The transverse-field Ising model on an 11-site fragment of the kagome lattice, at Γ = 1.5

With Pauli matrices on 11 sites, H = C − Γ Σ Xᵢ and C = Σ J ZᵢZⱼ over 15 bonds:
J = 2 on 1–2, 3–4, 5–7, 6–8, 7–9, 8–9
J = 1 on 1–5, 2–3, 2–5, 3–6, 4–6, 9–10, 9–11
J = −1 on 7–8, 10–11
Bound the lowest energy E₀.

Bounds are rounded outwards (lower ones down, upper ones up), and the values g(b) are rounded down before they are summed. Errors come from the printed bounds.

C is least, −17, in 4 configurations, such as {1,3,5,6,9} down, which frustrates 1–5, 3–6. So −17 − 11×1.5 = −33.5 ≤ E₀ ≤ −17. Give each site half of its bonds' energy, of size at most ½Σ|J|. Xᵢ anticommutes with that, so E₀ ≥ −2×√(1.5² + 1²) − 2×√(1.5² + 1.5²) − 4×√(1.5² + 2²) − 2×√(1.5² + 2.5²) − √(1.5² + 3²) ≥ −27.034.

No off-diagonal element is positive, so E₀ ≥ min Hψ/ψ over configurations, for any ψ > 0 (Barta). Take ψ = r^(C/2) with r = 0.764. If flipping site i raises C by 2bᵢ, then Hψ/ψ = Σ g(bᵢ) with g(b) = −b/2 − 1.5×0.764ᵇ, which is at least −3.299 at b = 6, −2.891 at 5, −2.512 at 4, −2.169 at 3, −1.876 at 2, −1.646 at 1, −1.5 at 0, −1.464 at −1, −1.57 at −2, −1.864 at −3, −2.403 at −4, −3.263 at −5, −4.543 at −6. The worst configuration at each value of C:
C | configurations | down spins of the worst | Hψ/ψ
−17 | 4 | {1,3,5,6,9} | g(6) + 2g(5) + g(4) + g(3) + 5g(2) + g(1) ≥ −24.788
−15 | 8 | {2,5,6,9} | g(6) + 2g(5) + g(4) + g(3) + 4g(2) + g(0) + g(−1) ≥ −24.23
−13 | 24 | {1,5,6,9} | g(6) + 2g(5) + g(4) + 4g(2) + g(1) + g(−1) + g(−2) ≥ −23.777
−11 | 54 | {5,6,9} | g(6) + 2g(5) + 2g(4) + 2g(2) + 2g(−1) + 2g(−2) ≥ −23.925
−9 | 80 | {1,2,3,5,6,9} | g(6) + 2g(5) + g(3) + 3g(2) + 2g(0) + g(−3) + g(−4) ≥ −24.145
−7 | 142 | {2,5,9} | g(6) + g(5) + g(3) + 4g(2) + g(1) + g(−2) + g(−3) + g(−4) ≥ −23.346
−5 | 196 | {1,5,9} | g(6) + g(5) + 4g(2) + 2g(1) + g(−3) + 2g(−4) ≥ −23.656
−3 | 226 | {1…6,9} | g(6) + 2g(5) + 2g(2) + 2g(0) + 2g(−3) + 2g(−4) ≥ −24.367
−1 | 276 | {1,2,4,5,6,7,9} | g(4) + g(3) + 4g(2) + g(1) + g(−2) + g(−3) + g(−4) + g(−5) ≥ −22.931
1 | 274 | {1,2,3,5,6,7,9} | 2g(3) + 4g(2) + g(0) + g(−3) + 2g(−4) + g(−5) ≥ −23.275
3 | 272 | {1,3} | g(4) + g(3) + g(2) + g(1) + 2g(0) + 2g(−2) + 2g(−3) + g(−6) ≥ −22.614
5 | 218 | {9} | g(6) + 2g(2) + 2g(1) + 2g(−3) + 4g(−4) ≥ −23.683
7 | 88 | {1…7,9} | g(3) + 3g(2) + g(0) + 2g(−3) + 3g(−4) + g(−5) ≥ −23.497
9 | 82 | {5} | g(4) + g(1) + 2g(0) + g(−1) + g(−2) + 2g(−3) + 2g(−4) + g(−6) ≥ −23.269
11 | 84 | {1} | g(3) + 3g(0) + g(−2) + 3g(−3) + 2g(−4) + g(−6) ≥ −23.18
13 | 14 | {1…9} | 2g(2) + g(−2) + 4g(−3) + 4g(−4) ≥ −22.39
17 | 6 | {} | 2g(0) + 4g(−3) + 4g(−4) + g(−6) ≥ −24.611
So Barta's bound is E₀ ≥ −24.788.

The eigenvector certifies −22.58719 ≤ E₀ ≤ −22.58718. It has mean X ≈ 0.64, and weight ≈ 0.22 on the 4 minima of C. Optimized Barta and Rayleigh bounds, with sizes counted after symmetry, and errors from that upper end relative to the 5.58718 that it gains below −17:
  log ψ ∝ C (1 parameter): −24.764 (39%) and −22.109 (8.6%)
  a weight per bond (9 parameters): −23.913 (24%) and −22.266 (5.7%)
  + ZᵢZⱼ at distance 2 (16 parameters, 0.2 s): −23.180 (11%) and −22.529 (1.0%)
  + all ZᵢZⱼ (26 parameters, 0.1 s): −22.957 (6.6%) and −22.549 (0.68%)
  + any function of each bᵢ (32 parameters, 0.2 s): −22.800 (3.8%) and −22.576 (0.20%)
Minimizing ⟨H⟩ subject only to ⟨O†O⟩ ≥ 0 needs no enumeration. It gives −23.120 (9.5%; 84 moments) with O spanned by 1 and single Paulis, −23.120 (9.5%; 182 moments) with bond ZZ too and −22.621 (0.61%; 1117 moments, 1 s) with all bond strings.

The two simple lower bounds at other fields, each retuned, with wC shared out among the sites and the rest bounded by C's minimum:
Γ | w | anticommutation ≥ | r | Barta ≥ | E₀ ≤
0.25 | 0.2 | −18.68 | 0.53 | −17.57 | −17.14
1 | 0.7 | −23.69 | 0.703 | −21.23 | −19.52
3 | 1 | −39.51 | 0.8567 | −38.04 | −35.89
10 | 1 | −112.18 | 0.9519 | −111.74 | −110.83